Squares of differential operators for a quartic dispersion

(a) On the line, with p = −i d/dx, let H = p⁴ + 2px²p + 2x⁴. Enclose E₀, the infimum of ⟨H⟩.
(b) As in (a), with H = p⁴ + 2px²p + 3x⁴.
(c) As in (a), with H = p⁴ + 2px²p + 6x⁴.

Bounds are rounded outwards (lower ones down, upper ones up). Gaps and percentages come from the rounded numbers as printed.

(a) H is real, so take ψ real. Products are reduced by parts: ∫fψψ′ = −½∫f′ψ², ∫fψ′ψ″ = −½∫f′ψ′² and ∫fψψ″ = ∫(½f″ψ² − fψ′²).

The squares
  ‖ψ″ − x²ψ + ψ‖² = ⟨p⁴ + 2px²p − 2p² + x⁴ − 2x² − 1⟩
  ‖x²ψ − (1/2)ψ‖² = ⟨x⁴ − x² + 1/4⟩
  2‖ψ′ + (6/5)xψ‖² = ⟨2p² + (72/25)x² − 12/5⟩
  (3/25)‖xψ‖² = ⟨(3/25)x²⟩
add up to ⟨H − 63/20⟩, so E₀ ≥ 63/20 = 3.15.

Mixing xψ′ into the squares does better:
  ‖ψ″ + (7/5)x²ψ + (54/25)xψ′ + (28/25)ψ‖² = ⟨p⁴ + (1166/625)px²p − (22/5)p² + (49/25)x⁴ − (742/125)x² + 1022/625⟩
  (1/25)‖x²ψ + (7/5)xψ′ − (6/5)ψ‖² = ⟨(49/625)px²p + (1/25)x⁴ − (33/125)x² + 78/625⟩
  (7/125)‖xψ′ + (6/7)ψ‖² = ⟨(7/125)px²p − 6/875⟩
  (22/5)‖ψ′ + (13/11)xψ‖² = ⟨(22/5)p² + (338/55)x² − 26/5⟩
  (3/55)‖xψ‖² = ⟨(3/55)x²⟩
These add up to ⟨H − 3016/875⟩, so E₀ ≥ 3016/875 > 3.446.

The state e^(−5x²/8) has ⟨p⁴⟩ = 75/64, ⟨px²p⟩ = 3/4 and ⟨x⁴⟩ = 12/25, so E₀ ≤ 75/64 + 3/2 + 24/25 = 5811/1600 < 3.632.

So 3.446 ≤ E₀ ≤ 3.632, a gap of 7.1% of the height above the least value of H's Weyl symbol (2.61). Numerically (uncertified) E₀ ≈ 3.6115. On the same scale the lower bounds 3.150 and 3.446 miss it by 18% and 6.3%, and the upper by 0.79%.

(b) The squares
  ‖ψ″ − x²ψ + ψ‖² = ⟨p⁴ + 2px²p − 2p² + x⁴ − 2x² − 1⟩
  2‖x²ψ − (2/5)ψ‖² = ⟨2x⁴ − (8/5)x² + 8/25⟩
  2‖ψ′ + (13/10)xψ‖² = ⟨2p² + (169/50)x² − 13/5⟩
  (11/50)‖xψ‖² = ⟨(11/50)x²⟩
add up to ⟨H − 82/25⟩, so E₀ ≥ 82/25 = 3.28.

Mixing xψ′ into the squares does better:
  ‖ψ″ + (17/10)x²ψ + (23/10)xψ′ + (6/5)ψ‖² = ⟨p⁴ + (189/100)px²p − (47/10)p² + (289/100)x⁴ − (153/20)x² + 52/25⟩
  (11/100)‖x²ψ + (9/11)xψ′ − (4/11)ψ‖² = ⟨(81/1100)px²p + (11/100)x⁴ − (7/20)x² + 13/275⟩
  (2/55)‖xψ′ − (3/4)ψ‖² = ⟨(2/55)px²p + 21/440⟩
  (47/10)‖ψ′ + (61/47)xψ‖² = ⟨(47/10)p² + (3721/470)x² − 61/10⟩
  (39/470)‖xψ‖² = ⟨(39/470)x²⟩
These add up to ⟨H − 157/40⟩, so E₀ ≥ 157/40 = 3.925.

The state e^(−2x²/3) has ⟨p⁴⟩ = 4/3, ⟨px²p⟩ = 3/4 and ⟨x⁴⟩ = 27/64, so E₀ ≤ 4/3 + 3/2 + 81/64 = 787/192 < 4.099.

So 3.925 ≤ E₀ ≤ 4.099, a gap of 5.7% of the height above the least value of H's Weyl symbol (3.07). Numerically (uncertified) E₀ ≈ 4.0720. On the same scale the lower bounds 3.280 and 3.925 miss it by 26% and 4.8%, and the upper by 0.88%.

(c) The squares
  ‖ψ″ − x²ψ + ψ‖² = ⟨p⁴ + 2px²p − 2p² + x⁴ − 2x² − 1⟩
  5‖x²ψ − (7/20)ψ‖² = ⟨5x⁴ − (7/2)x² + 49/80⟩
  2‖ψ′ + (13/8)xψ‖² = ⟨2p² + (169/32)x² − 13/4⟩
  (7/32)‖xψ‖² = ⟨(7/32)x²⟩
add up to ⟨H − 291/80⟩, so E₀ ≥ 291/80 > 3.637.

The state e^(−3x²/4) has ⟨p⁴⟩ = 27/16, ⟨px²p⟩ = 3/4 and ⟨x⁴⟩ = 1/3, so E₀ ≤ 27/16 + 3/2 + 2 = 83/16 < 5.188.

The state (1 + x²/3)e^(−x²) has ⟨p⁴⟩ = 91/57, ⟨px²p⟩ = 179/228 and ⟨x⁴⟩ = 299/912, so E₀ ≤ 91/57 + 179/114 + 299/152 = 2341/456 < 5.134.

So 3.637 ≤ E₀ ≤ 5.134, a gap of 37% of the height above the least value of H's Weyl symbol (4.10). Numerically (uncertified) E₀ ≈ 5.0981. On the same scale the lower bound misses it by 36%, and the upper bounds 5.188 and 5.134 by 2.2% and 0.88%.